Stark shift of 2-iodopropene at 30 kV/cm

Treat 2-iodopropene (SMILES C=C(C)I) as a rigid rotor with principal axes a, b and c, ignoring nuclear spin. Its calculated dipole (B3LYP/def2-SVPD) is 1.63 D along the a axis and 0.22 D along the b axis. With no angular momentum about the field, a state is a function of the field's direction n = (x, y, z) in the frame (a, b, c). In GHz, with its rounded rotational constants, a coupling of 0.5034 per D·kV/cm and L = −i n×∇ on the unit sphere,

H = 9.21 L_x² + 2.28 L_y² + 1.85 L_z² − 24.6x − 3.3y.

Bound its lowest eigenvalue E, and how well 30 kV/cm orients the dipole. All claims are about this model, not about experiment.

Bounds, including derived ones and any figure marked "at least", are rounded outwards (lower ones down, upper ones up), and the field term's minimum is rounded down. Gaps and percentages come from the printed bounds.

The field term alone gives E ≥ −24.8204. To use the kinetic energy, take Barta's bound E ≥ min Hψ/ψ with ψ = exp(k·n). The linear part of this local energy is (4.13k_x − 24.6)x + (11.06k_y − 3.3)y, when k_z = 0, and the rest is −9.21(n×k)_x² − 2.28(n×k)_y² − 1.85(n×k)_z². Cancelling the linear part, with k ≈ (5.96, 0.298, 0), proves E ≥ −81.8, worse than before. The better choice k = (2.1, 0.17, 0) has

Hψ/ψ ≈ −15.927x − 1.4198y − 0.0535x² + 1.3209xy − 8.1585y² − 10.321z².

Add 10.321(x² + y² + z² − 1), which is zero, and complete the squares:

10.27(x + 0.06432y − 0.7756)² + 2.12(y − 0.09323)² + 3.1×10⁻⁵ z² − 16.5159.

Done in exact fractions, this gives E ≥ −16.516.

From above, k = (2.4, 0.2, 0) has |⟨n⟩| = coth 2|k| − 1/(2|k|) = 0.7925173, with |k| = 2.408319, and energy (0.7925173/2.408319)(2.065·2.4² + 5.53·0.2² − 24.6·2.4 − 3.3·0.2). Hence E ≤ −15.658.

For a convergent ladder, keep the spherical harmonics up to J, and within the rest replace the field term by its minimum, about −24.8204. That lowers H and leaves only shell J + 1 coupled; higher shells lie above 1.85(J + 2)(J + 3) − 24.8204. At J = 0 the coupled levels solve E = −24.6²/[3(−20.69 − E)] − 3.3²/[3(−13.76 − E)], the rest of shell 1 lies at −13.33, and the bound is the least of all these.

J | lower | Ritz (upper) | gap/|E| | time
0 | −28 | 0 | 178% | 7 ms
1 | −22.1 | −12.3 | 62% | 6 ms
2 | −16.6 | −15.2 | 8.9% | 7 ms
3 | −15.724 | −15.654 | 0.45% | 6 ms
4 | −15.6931 | −15.6908 | 0.015% | 7 ms
5 | −15.692346 | −15.692306 | 0.00025% | 10 ms
6 | −15.692337 | −15.692336 | 6.4×10⁻⁶% | 10 ms

So the exponentials miss E by 5.2% from below and 0.22% from above, and the ladder passes them at J = 3 and J = 4. Second-order perturbation theory, −(24.6²/4.13 + 3.3²/11.06)/3 = −49.2, is too low by at least 33. Harmonic libration about the field, with quanta 9.583 and 10.92, gives half their sum less 24.8204, or −14.57, too high by at least 1.1. Taken alone, the dipole along a gives [−15.588, −15.587] and the dipole along b gives [−0.32215, −0.32214]; their sum is too low by at least 0.21.

E is concave in the field, and its slope against the relative field is −√(24.6² + 3.3²)⟨cos⟩, for the angle between dipole and field. At 29.7 and 30.3 kV/cm it is at least −15.49564 and −15.8893, against at most −15.69233 midway. So (−15.49564 + 15.69233)/0.01 ≤ √(24.6² + 3.3²)⟨cos⟩ ≤ (−15.69233 + 15.8893)/0.01, and for 2-iodopropene ⟨cos⟩ lies in [0.7924, 0.7936]. The last Ritz state has ⟨n⟩ = (0.792, 0.064, 0), uncertified, for a dipole along (0.991, 0.133, 0). The next eigenvalue of this H, 4.13 above E without a field, lies in [0.460481, 0.460501] by the last row's matrices, which is 16.1528 to 16.1529 above it.

Gaps and ratios use the printed bounds unless stated. Intermediate decimals and uncertified values are each rounded from full precision. The comparisons with E use the table's best bounds, which are tighter than the worked exponentials'.